The C5–C6 π bond order in phenylboronic acid from energy bounds alone

Phenylboronic acid, C₆H₇BO₂, has the SMILES OB(O)c1ccccc1, whose order numbers its heavy atoms. It is held planar, with these (y, z) in Å and their images under y → −y: O1 (1.21, −2.57), B2 (0, −1.92), C4 (0, −0.36), C5 (1.21, 0.36), C6 (1.21, 1.76), C7 (0, 2.46), H on O1 (1.15, −3.54). The other hydrogens lie on the outer bisectors, with C–H = 1.09 Å. Ĥ is the Coulomb Hamiltonian of 8 of its 10 valence π electrons (56 electrons in all are frozen) in 8 orbitals: π₂² π₃² π₄² π₅² of Hartree–Fock (RHF) in 6-31G, and the 4 virtual π combinations closest to the STO-3G space. Its rounded integrals define a finite-basis problem, not the continuum one. Energies are in mEh, with totals counted from E(RHF) = −405.664 Eh. The Fock levels are π₂ −510 (50% each on O1 and O3), π₃ −486, π₄ −327 (34% on C4), π₅ −322 (26% each on C6 and C8), π₆ 192 (26% on B2), π₇ 246 (26% each on C5 and C9), π₈ 342 (44% on B2) and π₉ 488 (24% on C4). Percentages are uncertified weights of orbitals on atoms and, below, of vectors in excitations i → a of the RHF determinant (only the largest are listed).

ψ is the lowest of 900 ¹A₁ states (in C₂v), and A is the C5–C6 π bond order, ½(u†v + v†u) summed over spin, for their atomic p_x orbitals u and v, averaged over its C₂v images. Operators are projected on these states. Atomic orbitals are the valence STO-3G functions, projected on all valence π orbitals, inactive ones included, and Löwdin-orthogonalized. Enclose ⟨A⟩ in ψ from the concavity of the lowest energy of Ĥ + λA, using a sharp floor under the second level and these trial states, found anew at each λ in fixed orbitals: configuration interaction truncated by excitation rank. Bounds are rounded outwards. Widths are taken from the printed bounds; other table entries, intermediate steps and diagnostics use unrounded values.

As exceptions, the worked example's bounds on ⟨A⟩, its δ, each λ* and ratios quoted in the text come from the printed numbers. The Ritz bound U is rounded up, and Temple's L down.

Shell by shell, RHF gives 0.0051 (frozen electrons) + 2×0.0001 (π₂) + 2×0.1613 (π₃) − 2×0.0779 (π₄) + 2×0.2498 (π₅) ≈ 0.672. A's spectrum lies between A₋ = −1 and A₊ = 1. With ψ as a trial state, the lowest ¹A₁ level of Ĥ + λ(A − 0.67) obeys E₀(λ) ≤ E₀(0) + λ(⟨A⟩ − 0.67). So ⟨A⟩ is enclosed by a Ritz bound U ≥ E₀(0) and Temple's L = E − σ²/(β − E) ≤ E₀(±λ), where E and σ are a trial state's mean energy and spread. β is the second level (at λ = 0, 70% π₄ → π₆) rounded down, and is proved by an untimed Cholesky factorization after lifting the lowest state. λ is in mEh.

CISDT (289 functions) has U = −67.6. At λ = 200, L = −81.43 − 82.592²/(222 + 81.43) ≈ −104.0, so ⟨A⟩ ≥ 0.67 + (−104.0 + 67.6)/200 ≈ 0.48. At λ = −200, L = −67.41 − 67.933²/(263 + 67.41) ≈ −81.4, so ⟨A⟩ ≤ 0.67 + (−67.6 + 81.4)/200 ≈ 0.74.
λ | E | σ | β | L | ⟨A⟩
−1000 | −163.3 | 75.2 | 134 | −182.3 | ≤ 0.79
−500 | −87.8 | 67.1 | 225 | −102.2 | ≤ 0.74
−200 | −67.4 | 67.9 | 263 | −81.4 | ≤ 0.74
−100 | −66.0 | 69.7 | 271 | −80.5 | ≤ 0.80
−50 | −66.4 | 71.0 | 273 | −81.3 | ≤ 0.95
0 | −67.6 | 72.5 | 274 | −83.1 | –
50 | −69.7 | 74.4 | 272 | −85.9 | ≥ 0.30
100 | −72.6 | 76.7 | 264 | −90.1 | ≥ 0.44
200 | −81.4 | 82.6 | 222 | −104.0 | ≥ 0.48
500 | −143.4 | 124 | 40 | −226.8 | ≥ 0.35
1000 | −561.6 | 220 | −313 | −757.2 | ≥ −0.02

Summed over excited states, the uncertified curvature −E₀″(0) is χ = 2×0.106²/346 (70% π₄ → π₆) + 2×0.161²/362 (32% π₃ → π₆) + 2×0.0921²/520 (33% π₄ π₅ → π₆ π₇) + 2×0.0899²/726 (20% π₄ π₅ → π₆ π₇) + … ≈ 0.000358. If the uncertainty δ = U − L(0) = 15.5 and χ stayed constant, ±λ would give a width of 2δ/λ + χλ, which is least, 0.21, at λ* = √(31.0/0.000358) ≈ 290. Of the actual 0.26, rounding aside, about 56% comes from the errors of L, 29% from curvature and the rest from the error of U. Upper bounds E cannot replace L: doing so at λ = ±20 would claim [0.6340, 0.6408], and miss the true 0.6320.

For each trial space, trying round λ in a range set by λ*, the excitation gap and A's spread, and with the width in units of 0.0396, the distance from RHF's 0.6716 to the uncertified true 0.6320:
trial | dimension | ms each | δ | λ* | best λ tried | lower | upper | width
RHF | 1 | <0.1 | 200 | 1100 | 200, −500 | −0.7 | A₊ | 43
CISD | 81 | 0.6 | 19 | 330 | 200, −500 | 0.46 | 0.76 | 7.6
CISDT | 289 | 3 | 16 | 290 | ±200 | 0.48 | 0.74 | 6.6
CISDTQ | 611 | 21 | 0.38 | 46 | ±50 | 0.614 | 0.648 | 0.86
CISDTQ5 | 819 | 59 | 0.32 | 42 | ±50 | 0.615 | 0.647 | 0.81
CISDTQ56 | 891 | 75 | 0.0012 | 2.6 | ±2 | 0.6310 | 0.6330 | 0.051

From CISDT to CISDTQ56, δ shrinks 13000-fold and the width 130-fold. The RHF value, 0.67163, is first excluded by CISDTQ, and CISDTQ56 proves that correlation in this space lowers ⟨A⟩ by 0.0386 to 0.0407. Of the uncertified shift, −0.0396, changes of occupation (chiefly π₃ −0.036, π₄ −0.081, π₅ −0.083, π₆ +0.066 and π₇ +0.083) supply −0.0412. The other 0.0016 is off-diagonal, A_pq times the density matrix, with its largest terms from π₆–π₈ (2×0.0492×0.0306 ≈ 0.0030), π₃–π₆ (2×0.103×0.00657 ≈ 0.0014) and π₈–π₉ (2×0.0660×(−0.00890) ≈ −0.0012).